Casimir bounds for Mn₁₂ as a 2×6 grid

Sites 1…5, 8…12 are Mn⁴⁺ (s = 3/2); sites 6, 7 are Mn³⁺ (s = 2). H = Σ J Sᵢ·Sⱼ over 16 bonds (model values, cm⁻¹):
J = 30 on 1–7, 2–3, 2–8, 5–11, 6–12, 10–11
J = 20 on 3–4, 5–6, 7–8, 9–10
J = 10 on 1–2, 3–9, 4–5, 4–10, 8–9, 11–12
Bound E₀, the lowest of its 2.6×10⁷ energies, by splitting H into solvable pieces.

Bounds are rounded outwards (lower ones down, upper ones up). Gaps, the slack and its shares come from the printed numbers.

If H is a sum of pieces, E₀ is at least the sum of their lowest eigenvalues. S(A) sums the spins on the sites A, so S(A)² = Σ s(s+1) + 2Σ Sᵢ·Sⱼ. Two such spins of sizes a and b, coupled to c (written a ⊗ b → c), have S(A)·S(B) = [c(c+1) − a(a+1) − b(b+1)]/2. Images are under (1 12)(2 11)(3 10)(4 9)(5 8)(6 7).

Minimizing each bond, E₀ ≥ −6×10×(3/2)×(3/2 + 1) − 2×30×(3/2)×(2 + 1) − 4×30×(3/2)×(3/2 + 1) − 2×20×(3/2)×(3/2 + 1) − 2×20×(3/2)×(2 + 1) = −1275. That would need S₂·S(1,3,8) = −3×3.75 = −11.25, below its minimum −8.25.

A star is a site with some of its neighbours. A linear program shares the couplings among stars:
  10 S₂·S(1,3,8) ≥ −10×(3/2)×(9/2 + 1) = −82.5; likewise S₁₁·S(5,10,12)
  10 S₃·S(2,4,9) ≥ −10×(3/2)×(9/2 + 1) = −82.5; likewise S₁₀·S(4,9,11)
  10 S₅·S(4,6,11) ≥ −10×(3/2)×(5 + 1) = −90; likewise S₈·S(2,7,9)
  10 S₃·S(2,4) ≥ −10×(3/2)×(3 + 1) = −60; likewise S₁₀·S(9,11)
  10 S₅·S(6,11) ≥ −10×(3/2)×(7/2 + 1) = −67.5; likewise S₈·S(2,7)
  30 S₁·S₇ ≥ −30×(3/2)×(2 + 1) = −135; likewise S₆·S₁₂
Pairs in several pieces get their full J: 3×10 = 30 on 2–3, 2–8; 2×10 = 20 on 3–4, 5–6 (and pairs equivalent by symmetry). So E₀ ≥ −2×82.5 − 2×82.5 − 2×90 − 2×60 − 2×67.5 − 2×135 = −1035. Bicliques such as S(1,8)·S(2,7) gain nothing.

Any state's mean energy bounds E₀ from above. A collinear state with 2, 4, 6, 7, 9, 11 down satisfies every bond and gives −2×90 − 4×67.5 − 2×60 − 2×45 − 6×22.5 = −795. In a coupled state Sᵢ acts as gᵢS(A) (projection theorem), with g = 1 at first. Joining A to B adds the energy K times the product S(A)·S(B), where K = Σ J gᵢgⱼ over the bonds between them:
  Align S(1,8) to 3: g = 1/2.
  Align S(4,9) to 3: g = 1/2.
  Align S(5,12) to 3: g = 1/2.
  S(5,12) with S₆, 3 ⊗ 2 → 1: product (2 − 12 − 6)/2 = −8, K = 20×(1/2) + 30×(1/2) = 25, energy −200; g scales by (12 − 8)/2 = 2 and −1.
  S(5,6,12) with S₁₀, 1 ⊗ 3/2 → 5/2: product (8.75 − 2 − 3.75)/2 = 1.5, K = 0, energy 0; g scales by (2 + 1.5)/8.75 = 2/5 and 3/5.
  S(5,6,10,12) with S₁₁, 5/2 ⊗ 3/2 → 1: product (2 − 8.75 − 3.75)/2 = −5.25, K = 30×(2/5) + 30×(3/5) + 10×(2/5) = 34, energy −178.5; g scales by (8.75 − 5.25)/2 = 7/4 and −3/4.
  S(4,9) with S(5,6,10,11,12), 3 ⊗ 1 → 2: product (6 − 12 − 2)/2 = −4, K = 10×(1/2)×(7/10) + 10×(1/2)×(21/20) + 20×(1/2)×(21/20) = 19.25, energy −77; g scales by (12 − 4)/6 = 4/3 and −1/3.
  S₂ with S(4,5,6,9,10,11,12), 3/2 ⊗ 2 → 7/2: product (15.75 − 3.75 − 6)/2 = 3, K = 0, energy 0; g scales by (3.75 + 3)/15.75 = 3/7 and 4/7.
  S(2,4,5,6,9,10,11,12) with S₃, 7/2 ⊗ 3/2 → 2: product (6 − 15.75 − 3.75)/2 = −6.75, K = 30×(3/7) + 20×(8/21) + 10×(8/21) = 170/7, energy −2295/14; g scales by (15.75 − 6.75)/6 = 3/2 and −1/2.
  S(2…6,9,10,11,12) with S₇, 2 ⊗ 2 → 4: product (20 − 6 − 6)/2 = 4, K = 0, energy 0; g scales by 1/2 and 1/2.
  S(1,8) with S(2…7,9,10,11,12), 3 ⊗ 4 → 1: product (2 − 12 − 20)/2 = −15, K = 10×(9/28)×(1/2) + 30×(1/2)×(1/2) + 30×(9/28)×(1/2) + 20×(1/2)×(1/2) + 10×(2/7)×(1/2) = 285/14, energy −4275/14.
So E₀ ≤ −200 − 178.5 − 77 − 2295/14 − 4275/14 = −12947/14, with S = 1.

method | certified E₀ | relative gap to −971.13
16 bonds | ≥ −1275.00 | 31%
+ 36 stars | ≥ −1035.00 | 6.6%
+ 5 bicliques | ≥ −1035.00 | 6.6%
+ mixtures of S(A)², S(B)², S(A)·S(B) on pairs, ≤ 6 connected sites, stars or bicliques (0.4 s) | ≥ −1035.00 | 6.6%
SDP, ⟨O†O⟩ ≥ 0 for O linear in the spins (36 moments, <0.1 s) | ≥ −1299.35 | 34%
SDP, O quadratic (1167 moments, 1 s) | ≥ −975.07 | 0.41%
collinear | ≤ −795.00 | 18%
coupled | ≤ −924.78 | 4.8%
matrix-product state (80 multiplets kept, S = 1, 1 s) | ≤ −971.13 | 0

Uncertified ⟨Sᵢ·Sⱼ⟩, averaged over images, in the matrix-product state (coupled state in brackets): −2.16 (−2.26) on 1–2, −4.20 (−3.88) on 1–7, −2.77 (−3.02) on 2–3, −2.82 (−2.26) on 2–8, −2.75 (−2.34) on 3–4, −2.39 (−2.34) on 3–9, −2.23 (−1.77) on 4–5, −3.45 (−3.88) on 5–6. The last split's slack, −971.13 + 1035 = 63.87, divides among its pieces by how far their means in that state (from unrounded correlations) exceed their minima:
piece | mean | minimum | share with images
30 S₁·S₇ | −126.0 | −135 | 28%
10 S₂·S(1,3,8) | −77.5 | −82.5 | 16%
10 S₅·S(4,6,11) | −85.0 | −90 | 16%
10 S₃·S(2,4) | −55.2 | −60 | 15%
10 S₅·S(6,11) | −62.7 | −67.5 | 15%
10 S₃·S(2,4,9) | −79.1 | −82.5 | 11%
Rounding makes the shares total 101%.